Three spinless fermions in a double well, in one dimension

Three spinless fermions (ħ = m = 1) move in the continuum on the whole line, in the potential v(x) = −6/cosh²(x + 1.5) − 6/cosh²(x − 1.5). They have the softened dipolar repulsion w(r) = 1/(r² + 0.5625)^(3/2). E is the lowest level, and E′ the second level.

Bounds, including those on v, orbital energies and Onsager's cost, are rounded outwards (lower ones down, upper ones up). Gaps come from the printed numbers.

Cutting the line at ±12 with Neumann conditions can only lower E, and v ≥ −0.001 outside. With one, two or three particles out there, their repulsion dropped and the rest bounded as below, the energy is at least −9.135 − 0.001 = −9.136, −4.614 − 2 × 0.001 = −4.616 or −3 × 0.001 = −0.003. So a lower bound for |x| < 12 holds on the whole line, up to −9.136.

Inside the cuts, orbitals 1 to 5 have energies of at least −4.614, −4.570, −2.424, −1.950, −0.812. Dropping w gives E ≥ −4.614 − 4.570 − 2.424 = −11.608.

Onsager: w is positive definite, so the three particles with countercharges 0.9 and 0.9 at −1.5 and 1.5 have energy ≥ 0, self-terms included. In place of their repulsion, v gains 0.9w(|x + 1.5|) + 0.9w(|x − 1.5|), at a cost of ½(3 + 0.9² + 0.9²)w(0) + 0.81w(3) ≤ 5.503. The new levels inside the cuts give E ≥ −3.103 − 2.994 − 1.637 − 5.503 = −13.237, worse than dropping w.

A preliminary trial state gives E ≤ −10.9. Bazley's inequality w ≥ P[P(w + c)⁻¹P]⁻¹P − c holds for any projection P and shift c > 0. If P keeps the orbital products with energy under the cutoff −10.9 + 3c, all others stay at or above −10.9, and a finite matrix gives the bound. Projected singly, the pairs in the orbitals (1,2,3), even or odd under exchange, would trade means for harmonic means:
pair | number | ⟨w⟩ | 1/⟨1/(w + 0.5)⟩ − 0.5
(1,2) odd | 1 | 0.762 − 0.712 ≈ 0.050 | 0.046
(1,3) odd | 1 | 0.514 − 0.186 ≈ 0.328 | 0.207
(2,3) odd | 1 | 0.501 − 0.145 ≈ 0.356 | 0.227
First order is about −11.608 + 0.050 + 0.328 + 0.356 ≈ −10.874. The cutoff −9.4 keeps three states and gives −11.025. The best trial state's main configurations in the first eight orbitals have these uncertified weights.
orbitals | energy | in that matrix's lowest state | in the best trial state
(1,2,3) | −4.614 − 4.570 − 2.424 = −11.608 | 0.9997 | 0.9904
(1,3,4) | −4.614 − 2.424 − 1.950 = −8.988 | left out | 0.0024
(1,4,5) | −4.614 − 1.950 − 0.812 = −7.376 | left out | 0.0014
(2,3,5) | −4.570 − 2.424 − 0.812 = −7.806 | left out | 0.0012
(1,2,5) | −4.614 − 4.570 − 0.812 = −9.996 | 0.0003 | 0.0007
all others | – | under 0.0005 | 0.0039

Rayleigh–Ritz with walls at ±12 gives upper bounds, and gaps are relative to w's effect, 0.699.
c | cutoff | Neumann states | lower | upper | gap | time
0.5 | −9.4 | 3 | −11.03 | −10.87 | 23% | 30 ms
1 | −7.9 | 16 | −10.974 | −10.885 | 13% | 30 ms
2 | −4.9 | 96 | −10.929 | −10.905 | 3.4% | 50 ms
3 | −1.9 | 406 | −10.9184 | −10.9088 | 1.4% | 0.13 s
With fewer states, Neumann cuts at ±2 give −11.862 inside but only −14.958 outside, and walls there give −7.829. Neumann cuts at ±4 give −10.916 inside and −9.295 outside, and walls there give −10.907. Altogether −10.916 ≤ E ≤ −10.9088, with the lower bound from the cuts at ±4.

The same method encloses the other states.
state | bound without w (inside the cuts) | main orbitals and weight | lower | upper | minus E
second level | −11.134 | (1,2,4), 98% | −10.427 | −10.414 | [0.4818, 0.5020]
third level | −9.996 | (1,2,5), 93% | −9.4382 | −9.4324 | [1.4706, 1.4836]

Other repulsions give:
w | E | E′ − E
0.1/(r² + 0.5625)^(3/2) | [−11.53408, −11.53388] | [0.47688, 0.47732]
0.25/(r² + 0.5625)^(3/2) | [−11.4267, −11.4256] | [0.4795, 0.4820]
0.5/(r² + 0.5625)^(3/2) | [−11.2523, −11.2488] | [0.4821, 0.4899]
1.5/(r² + 0.5625)^(3/2) | [−10.602, −10.586] | [0.477, 0.511]